The one-dimensional soft-Coulomb model of He₂

Four electrons on a continuous line repel by w(r) = 1/√(r² + 0.25), in atomic units. Fixed nuclei of charges 2 and 2 at x = −1.5 and 1.5 attract each with v(x) = −2/√((x + 1.5)² + 0.25) − 2/√((x − 1.5)² + 0.25). E is the lowest singlet, and E′ the lowest triplet. Nuclear repulsion is not included.

Bounds, including those on v and orbital energies, are rounded outwards (lower ones down, upper ones up). Gaps come from the printed numbers.

Cutting the line at ±16 with Neumann conditions can only lower E, and v ≥ −0.253 outside. With one, two, three or four electrons out there, their repulsion dropped and the rest bounded as below, the energy is at least −8.143 − 0.253 = −8.396, −6.378 − 2 × 0.253 = −6.884, −3.430 − 3 × 0.253 = −4.189 or −4 × 0.253 = −1.012. So a lower bound for |x| < 16 holds on the whole line, up to −8.396.

At the nuclei, v(1.5) = −2/√9.25 − 4 = −4.658. Inside the cuts, orbitals 1 to 7 have energies of at least −3.430, −3.308, −1.985, −1.431, −1.010, −0.720, −0.549. Dropping w gives E ≥ −2 × 3.430 − 2 × 3.308 = −13.476.

A preliminary trial state gives E ≤ −9.34. Bazley's inequality w ≥ P[P(w + c)⁻¹P]⁻¹P − c holds for any projection P and shift c > 0. If P keeps the orbital products with energy under the cutoff −9.34 + 6c, all others stay at or above −9.34, and a finite matrix gives the bound. Projected singly, the pairs in the orbitals (1,1,2,2), even or odd under exchange, would trade means for harmonic means:
pair | number | ⟨w⟩ | 1/⟨1/(w + 0.1)⟩ − 0.1
(1,1) even | 1 | 0.875 | 0.591
(1,2) odd | 3 | 0.871 − 0.490 ≈ 0.381 | 0.354
(1,2) even | 1 | 0.871 + 0.490 ≈ 1.361 | 1.180
(2,2) even | 1 | 0.884 | 0.555
First order is about −13.476 + 0.875 + 3 × 0.381 + 1.361 + 0.884 ≈ −9.213. The cutoff −8.74 keeps 101 singlets and gives −9.468. The best trial state's main configurations in the first eight orbitals have these uncertified weights.
orbitals | energy | in that matrix's lowest state | in the best trial state
(1,1,2,2) | −2 × 3.430 − 2 × 3.308 = −13.476 | 0.9336 | 0.9206
(1,1,2,4) | −2 × 3.430 − 3.308 − 1.431 = −11.599 | 0.0295 | 0.0330
(1,2,2,3) | −3.430 − 2 × 3.308 − 1.985 = −12.031 | 0.0201 | 0.0175
(1,2,2,5) | −3.430 − 2 × 3.308 − 1.010 = −11.056 | 0.0086 | 0.0117
(1,2,3,4) | −3.430 − 3.308 − 1.985 − 1.431 = −10.154 | 0.0012 | 0.0021
(2,2,3,3) | −2 × 3.308 − 2 × 1.985 = −10.586 | 0.0012 | 0.0018
(1,2,2,7) | −3.430 − 2 × 3.308 − 0.549 = −10.595 | 0.0009 | 0.0014
all others | – | 0.0049 | 0.0119

Rayleigh–Ritz with walls at ±16 gives upper bounds, and gaps are relative to w's effect, 4.11.
c | cutoff | Neumann states | lower | upper | gap | time
0.1 | −8.74 | 101 | −9.47 | −9.35 | 2.9% | 0.099 s
0.3 | −7.54 | 305 | −9.426 | −9.360 | 1.6% | 0.24 s
0.5 | −6.34 | 847 | −9.404 | −9.364 | 0.97% | 0.73 s
So −9.404 ≤ E ≤ −9.364. Removing electrons in turn (the least spin is lowest, by Lieb–Mattis) leaves He₂⁺ in [−8.135, −8.122], costing 1.229 to 1.282, then He₂²⁺ in [−6.37719, −6.37717], costing 1.74481 to 1.75783, then He₂³⁺ in [−3.42925, −3.42924], costing 2.94792 to 2.94795.

The same method encloses the other state.
state | bound without w (inside the cuts) | main orbitals and weight | lower | upper | minus E
lowest triplet | −12.153 | (1,1,2,3), 51% | −8.472 | −8.421 | [0.892, 0.983]

Moving the two nuclei gives:
distance | nuclear repulsion | that plus E | E′ − E
2 | 4w(2) = 1.9403 | [−8.002, −7.936] | [0.729, 0.861]
2.5 | 4w(2.5) = 1.5689 | [−8.076, −8.012] | [0.832, 0.963]
3 | 4w(3) = 1.3152 | [−8.089, −8.048] | [0.892, 0.983]
3.5 | 4w(3.5) = 1.1314 | [−8.126, −8.058] | [0.882, 1.020]
4.5 | 4w(4.5) = 0.8835 | [−8.138, −8.066] | [0.873, 1.018]